The Hartree–Fock weight in iodine monochloride, from energy moments

Iodine monochloride, ICl, has a bond of 2.35 Å, with z pointing from I to Cl. Ĥ is the Coulomb Hamiltonian of 10 electrons (32 more are frozen) in 8 orbitals: 9σ² 4π⁴ 5π⁴ of Hartree–Fock (RHF) in def2-TZVP (whose core potential replaces a further 28 electrons, not counted in the labels), and the span of their 3 most occupied MP2 natural virtuals. Its rounded integrals define a finite-basis problem, not the continuum one. Energies are in mEh, with totals counted from E(RHF) = −756.165 Eh. The Fock levels are 9σ −527, 4π −507, 5π −389, 10σ 73 and 6π 464. Percentages are uncertified weights of vectors in excitations i → a of the RHF determinant (only the largest are listed).

ψ is the lowest of 326 ¹A₁ states (in C₂v), with energy E₀. Bound w = |⟨Φ|ψ⟩|², for the RHF determinant Φ, from its Lanczos coefficients a_k (diagonal) and b_k, which encode its energy moments, and a sharp floor under the second level. Bounds are rounded outwards. Widths are taken from the printed bounds; other table entries, intermediate steps and diagnostics use unrounded values.

As exceptions, (V/D)², the share of the variance and the share of the slack come from the printed numbers.

The second ¹A₁ level (63% 5π² → 10σ²), rounded down, is β = 309. A verified Cholesky factorization of Ĥ − β plus a rank-one term proves that only ψ lies below it (this step needs the whole matrix, and is not timed below). So w is Φ's whole weight below 309. These are the heaviest excitations in ψ, each with the norm V and mean energy D of its part of ĤΦ, and the first-order weight (V/D)² (all uncertified):
excitation | coupling V | energy D | (V/D)² | weight in ψ
9σ² → 10σ² | 106 | 702 | 0.023 | 0.015
9σ 5π → 10σ 6π | 125 | 1104 | 0.013 | 0.0093
4π² → 6π² | 112 | 1470 | 0.0058 | 0.0049
9σ 4π → 10σ 6π | 72 | 1236 | 0.0034 | 0.0020
5π² → 6π² | 71 | 1399 | 0.0026 | 0.0019

Their V² make up 87% of the variance, b₁² = 238.36². With a₁ = 0, Cantelli's inequality gives w ≥ 309²/(309² + 238.36²) ≈ 0.626. Next, a₂ = 1342.41, so the Ritz values are 671.205 ∓ √(671.205² + 238.36²) = −41.07 and 1383.48. As E₀ is below the first, averaging (Ĥ − 1383.48)² in Φ gives w ≤ (238.36² + 1383.48²)/1424.55² ≈ 0.972 (Gauss). For the other side, the pivots of the Lanczos matrix minus β start from d₁ = −309, with d₂ = 1342.41 − 309 + 238.36²/309 = 1217.3. Closing the chain with a* = β + b₂²/d₂ = 309 + 468.90²/1217.3 = 489.6 makes β an eigenvalue, with the levels −57, 309 and 1580 (Gauss–Radau) and the lowest eigenvector (1, −0.2390, 0.2051). No spectrum with these moments has less weight below β (Chebyshev–Markov–Stieltjes), so w ≥ 1/(1 + 0.2390² + 0.2051²) ≈ 0.909.

Repeating this for 9 steps (0.8 ms to find a_k and b_k), the lowest levels also enclose E₀ (Lehmann, Ritz). The last column uses the uncertified w = 0.96111:
k | a_k | b_k | d_k | a* | E₀ ≥ | E₀ ≤ | w ≥ | w ≤ | width/(1 − w)
1 | 0 | 238 | −309 | 125 | −183.9 | 0 | 0.626 | 1 | 9.6
2 | 1342 | 469 | 1217 | 490 | −57.0 | −41.0 | 0.909 | 0.972 | 1.6
3 | 2122 | 976 | 1633 | 892 | −47.4 | −44.2 | 0.949 | 0.966 | 0.44
4 | 2208 | 1102 | 1316 | 1231 | −45.99 | −45.04 | 0.9568 | 0.9627 | 0.15
5 | 2969 | 1032 | 1738 | 921 | −45.50 | −45.28 | 0.9600 | 0.9617 | 0.044
6 | 2778 | 1370 | 1857 | 1320 | −45.395 | −45.329 | 0.96082 | 0.96137 | 0.014
7 | 2603 | 1258 | 1283 | 1542 | −45.373 | −45.349 | 0.96100 | 0.96124 | 0.0062
8 | 2916 | 1161 | 1374 | 1290 | −45.3653 | −45.3578 | 0.961084 | 0.961166 | 0.0021
9 | 1927 | 919 | 637 | 1635 | −45.3641 | −45.3616 | 0.961097 | 0.961127 | 0.00077

At k = 3, 71% of the slack is in the lower bound, whose spectrum puts 0.022 at 309. The true second level has no weight, and the heaviest excited levels have 0.0073 at 689 (50% 9σ² → 10σ²), 0.0062 at 1028 (48% 9σ 5π → 10σ 6π) and 0.0062 at 1453 (37% 4π² → 6π²), uncertified. Lowering β to 132 or 26 would leave w ≥ 0.916 or 0.750. Knowing E₀ = −45.36 would give Eckart's w ≥ 309/354.36 ≈ 0.871, and Gordon's w ≤ 1/(1 + (45.36/238.36)²) ≈ 0.966, and then [0.9537, 0.9623] at k = 2, [0.9594, 0.9614] at k = 3 and [0.96063, 0.96121] at k = 4.

Varying I–Cl, with new orbitals each time:
I–Cl | b₁ | a₂ | b₂ | β | w ≥ (Cantelli) | w at k = 2 | w later | heaviest excitation
2.00 Å | 243 | 1471 | 420 | 463 | 0.784 | [0.950, 0.975] | [0.9678, 0.9718] at k = 3 | 1.0% 9σ 5π → 10σ 6π
2.35 Å | 238 | 1342 | 469 | 309 | 0.626 | [0.909, 0.972] | [0.9600, 0.9617] at k = 5 | 1.5% 9σ² → 10σ²
2.70 Å | 230 | 1208 | 542 | 152 | 0.304 | [0.752, 0.968] | [0.9357, 0.9381] at k = 7 | 4.2% 9σ² → 10σ²
3.20 Å | 223 | 1082 | 647 | 9 | 0.001 | [0.126, 0.963] | [0.8461, 0.8487] at k = 11 | 13% 9σ² → 10σ²

So w falls at each step from 2.00 Å to 3.20 Å.